Rydberg blockade on a 21-site patch of the kagome lattice, at detuning Δ = 4

21 atoms sit on a triangular grid of spacing 1 (dots are empty):
 .   .   1   .   .   .
   .   2   .   3   .
 4   5   6   7   8   9
  10   .  11   .  12
13  14  15  16  17  18
   .  19   .  20   .
 .   .  21   .   .   .
A radius of 1.9 blockades 58 pairs. No such pair may be doubly excited. In units of half the Rabi frequency, H = −Σ σˣᵢ − Δk on the allowed configurations, where k counts excited atoms and Δ = 4. Bound the lowest energy E₀.

Bounds, including those on Hψ/ψ, ⟨k⟩ and the cliques' levels, are rounded outwards (lower ones down, upper ones up). Widths come from the printed bounds.

Keeping the blockade only inside the cliques {1,2,6}, {3,7,8}, {4,10,13}, {5,11,14}, {9,12,18}, {15,19,21}, {16,17,20} enlarges the space, which can only lower the energy. Each clique is then a superatom whose drive grows as √size, with lowest level −(4 + √(16 + 4×3))/2 > −4.646, so E₀ ≥ −7×4.646 = −32.522.

Off-diagonal elements are ≤ 0, so E₀ ≥ min Hψ/ψ for any ψ > 0 (Barta). The N(k) configurations with k excitations leave at most F(k) atoms free to be excited. Take ψ = 1.54ᵏ. Then Hψ/ψ (last column) is lowest for an excited set that leaves the most free:
k | N | such a set | its free atoms | F | −k/1.54 − 4k − 1.54F ≥
0 | 1 | {} | {1…21} | 21 | −32.34
1 | 21 | {1} | {4,5,7…21} | 17 | −30.83
2 | 152 | {1,4} | {7,8,9,11,12,14…21} | 13 | −29.32
3 | 474 | {1,5,13} | {7,8,9,12,15,16,17,18,20,21} | 10 | −29.35
4 | 654 | {1,7,9,17} | {4,5,10,13,14,15,19,21} | 8 | −30.92
5 | 382 | {1,7,9,17,21} | {4,5,10,13,14} | 5 | −30.95
6 | 87 | {1,5,7,9,13,17} | {15,21} | 2 | −30.98
7 | 7 | {1,4,7,9,14,17,21} | {} | 0 | −32.55
So this ψ gives E₀ ≥ −32.55. From above, ψ = 6.8ᵏ weights the rows by N×46.24ᵏ, mostly k = 5 (1.97%), k = 6 (20.75%) and k = 7 (77.20%). The unrounded weights give ⟨k⟩ ≥ 6.750, so E₀ ≤ −(4 + 2/6.8)⟨k⟩ ≤ −28.98.

Now let ψ be any function of k. Barta gives E₀ ≥ −31.52 if every ratio r(k) = ψ(k+1)/ψ(k) has F(k)r(k) ≤ 31.52 − 4k − k/r(k−1). Rounding each down:
  r(0) = 31.52/21 → 1.5
  r(1) = (31.52 − 4 − 1/1.5)/17 → 1.579
  r(2) = (31.52 − 8 − 2/1.579)/13 → 1.711
  r(3) = (31.52 − 12 − 3/1.711)/10 → 1.776
  r(4) = (31.52 − 16 − 4/1.776)/8 → 1.658
  r(5) = (31.52 − 20 − 5/1.658)/5 → 1.7
  r(6) = (31.52 − 24 − 6/1.7)/2 → 1.995
and finally 31.52 − 28 − 7/1.995 ≈ 0.011 ≥ 0. This is a tridiagonal eigenproblem with squared off-diagonals (k+1)F(k) = 21, 34, 39, 40, 40, 30, 14. Rayleigh's upper bound replaces F(k) by its mean (k+1)N(k+1)/N(k), giving 21, 2²×152/21 ≈ 29.0, 3²×474/152 ≈ 28.1, 4²×654/474 ≈ 22.1, 5²×382/654 ≈ 14.6, 6²×87/382 ≈ 8.20, 7²×7/87 ≈ 3.94.

Barta's and Rayleigh's bounds, each optimized separately, with parameters counted after symmetry and widths relative to the 1.8723 that driving provably gains below −28:
  ψ(k), from the two tridiagonal eigenvalues (7 parameters): [−31.5142, −29.0003], 134%
  a factor per excited atom (12 parameters, 0.1 s): [−32.5203, −29.6115], 155%
  × a function of k (18 parameters, 0.1 s): [−30.8713, −29.6141], 67%
  × a factor per free atom (30 parameters, 0.6 s): [−29.9660, −29.7920], 9.3%
  × pair factors at distance 2 in the blockade graph (75 parameters, 3 s): [−29.8911, −29.8570], 1.8%
  eigenvector (all 1778 configurations): [−29.8724, −29.8723]

Eigenvectors also give E₀ ≥ −28.2322 at Δ = 3.75 and −31.5238 at 4.25. By concavity in Δ, the ground state's ⟨k⟩ lies between 4(29.8723 − 28.2322) = 6.5604 and 4(31.5238 − 29.8723) = 6.606. So a measurement finds one of the 7 maximum independent sets with probability ≥ ⟨k⟩ − 6 ≥ 0.5604 (numerically 0.65).